Three lower bounds compared for a linear rotor in an axial field

(a) A linear rotor has H = L² + V with V = 2 cos θ − cos³θ, in units of its rotational constant. E₀ is its lowest energy. Bound E₀ by a solvable potential, by a factorization and by Temple's inequality.
(b) As in (a), with V = 2 cos θ − 2 cos³θ.

Bounds are rounded outwards (lower ones down, upper ones up), and energy variances are rounded up. Gaps, percentages and ratios of misses come from the rounded numbers as printed.

(a) The ground state has no node, so work among functions of θ alone. Here ∇²ψ = ψ″ + ψ′ cot θ, with weight sin θ. With c = cos θ ∈ [−1, 1], V = 2c − c³.

Without V, level n is n(n + 1). Since
  V + 9/8 = −c³ + 2c + 9/8 = (c + 4/5)²(8/5 − c) + (2c/25 + 101/1000) ≥ 0
min–max gives E₀ ≥ −9/8.

For real W(θ), integrating ‖ψ′ + Wψ‖² by parts gives H = A†A + U, with A = d/dθ + W and U = V + div W − W², where div W = W′ + W cot θ. As A†A ≥ 0, E₀ ≥ inf U, and a number lies under U if the difference can be written with no negative term. With W = (bc² + a) sin θ, U = b²c⁶ + (2ab − b²)c⁴ + (4b − 1)c³ + (a² − 2ab)c² + (2a − 2b + 2)c − a², and inf U is largest near a = −0.582 and b = 0.269. For W = (c²/4 − 7/12) sin θ,
  div W = c³ − 5c/3 and W² = −c⁶/16 + 17c⁴/48 − 91c²/144 + 49/144
  U = c⁶/16 − 17c⁴/48 + 91c²/144 + c/3 − 49/144
  U + 571/1458 = (c + 1/3)²[(c + 1)[(1 − c)[(c + 1)(5/48 − c/16) + 1/6] + 5/27] + 1/162] + c²/18 ≥ 0
so E₀ ≥ −571/1458 > −0.3917.

Let E₁ be the next level in this sector. Without V, level n is n(n + 1). Since
  V + 9/8 = −c³ + 2c + 9/8 = (c + 4/5)²(8/5 − c) + (2c/25 + 101/1000) ≥ 0
min–max gives E₁ ≥ 2 − 9/8 = 7/8. If E₁ ≥ ρ, then (H − E₀)(H − ρ) ≥ 0, so a state of mean energy η < ρ and variance σ² gives Temple's bounds η − σ²/(ρ − η) ≤ E₀ ≤ η.

For ψ = 1 − 2c/3 + c²/6, Hψ = −c⁵/6 + 2c⁴/3 − 2c³/3 − c²/3 + 2c/3 − 1/3. Averaging over the normalized measure, ⟨cⁿ⁺²⟩/⟨cⁿ⟩ = (n + 1)/(n + 3) and odd moments vanish, so ⟨c²⟩ = 1/3, ⟨c⁴⟩ = 1/5, ⟨c⁶⟩ = 1/7, ⟨c⁸⟩ = 1/9 and ⟨c¹⁰⟩ = 1/11. Then
  ‖ψ‖² = ⟨c⁴/36 − 2c³/9 + 7c²/9 − 4c/3 + 1⟩ = 1/180 + 7/27 + 1 = 683/540
  (ψ, Hψ) = ⟨−c⁷/36 + 2c⁶/9 − 13c⁵/18 + 19c⁴/18 − c³/3 − 5c²/6 + 8c/9 − 1/3⟩ = 2/63 + 19/90 − 5/18 − 1/3 = −116/315
  ‖Hψ‖² = ⟨c¹⁰/36 − 2c⁹/9 + 2c⁸/3 − 7c⁷/9 − 2c⁶/9 + 13c⁵/9 − 11c⁴/9 + 2c²/3 − 4c/9 + 1/9⟩ = 1/396 + 2/27 − 2/63 − 11/45 + 2/9 + 1/9 = 5561/41580
so η = (−116/315)/(683/540) = −1392/4781 and σ² = (5561/41580)/(683/540) − (1392/4781)² < 0.021. Thus E₀ ≥ −1392/4781 − 0.021/(7/8 + 1392/4781) > −0.3092.

So −0.3092 ≤ E₀ ≤ −0.2911, a gap of 2.3% of the zero-point energy (0.795). Numerically (uncertified) E₀ ≈ −0.29345. On the same scale the lower bounds −1.1250, −0.3917 and −0.3092 miss it by 105%, 12% and 2.0%, and the upper by 0.30%. Here Temple's inequality comes 0.09825/0.01575 ≈ 6.2 times closer than the factorization.

(b) With c = cos θ ∈ [−1, 1], V = 2c − 2c³.

Without V, level n is n(n + 1). Since
  V + 4/5 = −2c³ + 2c + 4/5 = (c + 3/5)²(11/5 − 2c) + (1/5)(c + 1/5)² ≥ 0
min–max gives E₀ ≥ −4/5.

With W = (bc² + a) sin θ, U = b²c⁶ + (2ab − b²)c⁴ + (4b − 2)c³ + (a² − 2ab)c² + (2a − 2b + 2)c − a², and inf U is largest near a = −0.405 and b = 0.496. For W = (12c²/25 − 2/5) sin θ,
  div W = 48c³/25 − 44c/25 and W² = −144c⁶/625 + 384c⁴/625 − 68c²/125 + 4/25
  U = 144c⁶/625 − 384c⁴/625 − 2c³/25 + 68c²/125 + 6c/25 − 4/25
  U + 1/5 = (c + 1/4)²[(c + 1)[(c + 1)[(1 − c)(216/625 − 144c/625) + 3/625] + 11/125] + 349/10000] + (1667/160000 − 199c/20000) ≥ 0
so E₀ ≥ −1/5 = −0.2.

Without V, level n is n(n + 1). Since
  V + 4/5 = −2c³ + 2c + 4/5 = (c + 3/5)²(11/5 − 2c) + (1/5)(c + 1/5)² ≥ 0
min–max gives E₁ ≥ 2 − 4/5 = 6/5.

For ψ = 1 − c/2, Hψ = c⁴ − 2c³ − c² + c. Averaging over the normalized measure, ⟨cⁿ⁺²⟩/⟨cⁿ⟩ = (n + 1)/(n + 3) and odd moments vanish, so ⟨c²⟩ = 1/3, ⟨c⁴⟩ = 1/5, ⟨c⁶⟩ = 1/7 and ⟨c⁸⟩ = 1/9. Then
  ‖ψ‖² = ⟨c²/4 − c + 1⟩ = 1/12 + 1 = 13/12
  (ψ, Hψ) = ⟨−c⁵/2 + 2c⁴ − 3c³/2 − 3c²/2 + c⟩ = 2/5 − 1/2 = −1/10
  ‖Hψ‖² = ⟨c⁸ − 4c⁷ + 2c⁶ + 6c⁵ − 3c⁴ − 2c³ + c²⟩ = 1/9 + 2/7 − 3/5 + 1/3 = 41/315
so η = (−1/10)/(13/12) = −6/65 and σ² = (41/315)/(13/12) − (6/65)² < 0.112. Thus E₀ ≥ −6/65 − 0.112/(6/5 + 6/65) = −349/1950 > −0.179.

So −0.179 ≤ E₀ ≤ −0.092, a gap of 13% of the zero-point energy (0.661). Numerically (uncertified) E₀ ≈ −0.1090. On the same scale the lower bounds −0.800, −0.200 and −0.179 miss it by 105%, 14% and 11%, and the upper by 2.6%. Here Temple's inequality comes 0.091/0.07 = 1.3 times closer than the factorization.